Band minimum with anisotropic spin–orbit coupling, in a rectangular lattice with plane group p2gg

A spin-½ particle in the infinite plane has H = p² + 0.5 p₁σy − 0.25 p₂σx + V, where p₁ and p₂ are the components of −i∇ along ∇x and across it (on the side of ∇y), and

V = −1.5 C₁ + C₂
C₁ = cos x cos y
C₂ = sin 2x sin y

The coordinates are the phases bᵢ·r of the cell's reciprocal basis, so ∇² = ∂x² + 1.5∂y², with energies in units of ħ²b₁²/2m. Reciprocal vectors G = (h, j) have integer entries, and |G|² = h² + 1.5j². Bound its least energy E₁ over all Bloch vectors.

Bounds are rounded outwards (lower ones down, upper ones up), and squared distances are rounded up. Percentages come from the printed numbers.

Term by term V ≥ −(1.5×1 + 1×1) = −2.5, and subdividing the cell proves V ≥ v = −1.57. First bound E₀, the least energy of p² + V, whose eigenfunction is positive and so fully symmetric.

function | t = p² | mean square
f₁ = 1 | 0 | 1
f₂ = cos x cos y | 2.5 | 1/4
f₃ = cos 2x | 4 | 1/2
f₄ = sin 2x sin y | 5.5 | 1/4
f₅ = cos 2y | 6 | 1/2
f₆ = sin x sin 2y | 7 | 1/4
f₇ = cos 2x cos 2y | 10 | 1/4
f₈ = sin 3x sin 2y | 15 | 1/4

C₁f₁ = f₂
C₂f₁ = f₄
Vf₁ = −1.5 f₂ + f₄
C₁f₂ = (1/4) f₁ + (1/4) f₃ + (1/4) f₅ + (1/4) f₇
C₂f₂ = (1/4) f₆ + (1/4) f₈
Vf₂ = −0.375 f₁ − 0.375 f₃ − 0.375 f₅ + 0.25 f₆ − 0.375 f₇ + 0.25 f₈

Orthogonal to f₁ and f₂, p² + V ≥ t + v ≥ 4 − 1.57 = 2.43. So E = −0.278 is a lower bound if the Schur complement of p² + V − E on f₁ and f₂ is nonnegative. Each other function lowers that by at most the product of its couplings over t + v − E, which leaves [[a, b], [b, c]], with
a = 0.278 − 0.25/4.208 ≥ 0.2185
c = 0.6945 − 0.0703125/2.708 − 0.0703125/4.708 − 0.015625/5.708 − (9/256)/8.708 − 0.015625/13.708 ≥ 0.6456
b = −0.375
As a > 0 and ac ≥ b², E₀ ≥ −0.278. From above, f₁ + u f₂ has energy (−0.75 u + 0.625 u²)/(1 + 0.25 u²), and u = 0.55 gives E₀ ≤ −0.207. More functions give −0.25803 ≤ E₀ ≤ −0.25802.

Without V the least energy is min [p² − 0.5 |p|] = −0.0625, so E₁ ≥ −1.6325. Multiplying the minimizing spinor plane wave by that eigenfunction gives E₁ ≤ E₀ − 0.0625 ≤ −0.3205. Completing squares, H = (p₁ + 0.25σy)² + (p₂ − 0.125σx)² − 0.078125 + V. A gauge field, even a matrix one, can't bring the kinetic energy below that of the spinor's modulus, so this diamagnetic inequality gives E₁ ≥ E₀ − 0.078125 ≥ −0.3362. Or give a share s of p² to the spin terms and the rest to V, and add the two parts' least energies. These rows include the best of s = 0.1, 0.2, …, 0.9:

s | spin part ≥ | lattice part ≥ | E₁ ≥
0.2 | −0.3125 | −0.3150 | −0.6275
0.4 | −0.1563 | −0.4011 | −0.5574
0.6 | −0.1042 | −0.5418 | −0.6460

V's symmetries, with the spin turned to match, and time reversal leave 1/4 of the zone, a quadrilateral with corners Γ = (0, 0), X = (1/2, 0), Y = (0, 1/2) and S = (1/2, 1/2). Keep 142 spinor waves, and use H ≥ p² − 0.5 |p| − 1.57 on the rest, with |p| ≥ |G| − max |k|, in a Schur complement at energy 0.7, to get a lower matrix. Cut the domain into cells, and let μ be the lower matrix's least eigenvalue at k, which is at most the lowest band there. For any point c, μ − |k − c|² is concave in k, so its least value at the corners bounds the whole cell. With rounded entries, eight triangles give E₁ ≥ −0.3275:

corners | μ there | c | squared distance to c | least difference
Γ, Y, (1/4, 1/4) | −0.2707, −0.1201, −0.2649 | (0.08, 0.15) | 0.0402, 0.1902, 0.0439 | −0.3109
Γ, (1/4, 0), (1/8, 1/8) | −0.2707, −0.3237, −0.2997 | (0.23, 0.02) | 0.0535, 0.0010, 0.0276 | −0.3273
(1/8, 1/8), (1/4, 0), (1/4, 1/4) | −0.2997, −0.3237, −0.2649 | (0.25, 0.05) | 0.0241, 0.0038, 0.0600 | −0.3275
(1/4, 0), (3/8, 1/8), (1/4, 1/8) | −0.3237, −0.2947, −0.3090 | (0.26, 0.02) | 0.0007, 0.0298, 0.0167 | −0.3257
(1/4, 0), X, (3/8, 1/8) | −0.3237, −0.2716, −0.2947 | (0.27, 0.01) | 0.0006, 0.0531, 0.0309 | −0.3256
(1/4, 1/8), (3/8, 1/8), (1/4, 1/4) | −0.3090, −0.2947, −0.2649 | (0.26, 0.12) | 0.0002, 0.0133, 0.0255 | −0.3092
(1/4, 1/4), Y, S | −0.2649, −0.1201, −0.0448 | (0.24, 0.26) | 0.0003, 0.1440, 0.1540 | −0.2652
(1/4, 1/4), X, S | −0.2649, −0.2716, −0.0448 | (0.38, 0.12) | 0.0423, 0.0360, 0.2310 | −0.3076

Ritz's value at about (0.251, 0), found by the bisection below, gives E₁ ≤ −0.323604. The slack is the distance to the best upper bound, as a share of E₀ − E₁ ≈ 0.0656. Now bisect the worst cell repeatedly, each half keeping its parent's bound if that is better. Here the corner values and distances aren't rounded.

method | E₁ ≥ | slack | time
diamagnetic | −0.3362 | 19% | –
sharing, s = 0.4 | −0.5574 | 356% | –
two triangles | −0.3483 | 38% | 51 ms
eight triangles | −0.3269 | 5.0% | 0.3 s
30 triangles | −0.323657 | 0.081% | 1.2 s
120 triangles | −0.323606 | 0.0030% | 3.5 s

So −0.323606 ≤ E₁ ≤ −0.323604. At Γ the band is at least −0.2707, so the minimum isn't there. The spin terms gain between 1.04 and 1.05 times what they do without V. At other couplings:

spin–orbit terms times | E₀ − E₁ | without V | a near-best k
0.5 | [0.0163, 0.0164] | 0.0156 | (0.13, 0)
1 | [0.0655, 0.0656] | 0.0625 | (0.25, 0)
1.5 | [0.1477, 0.1479] | 0.1406 | (0.38, 0)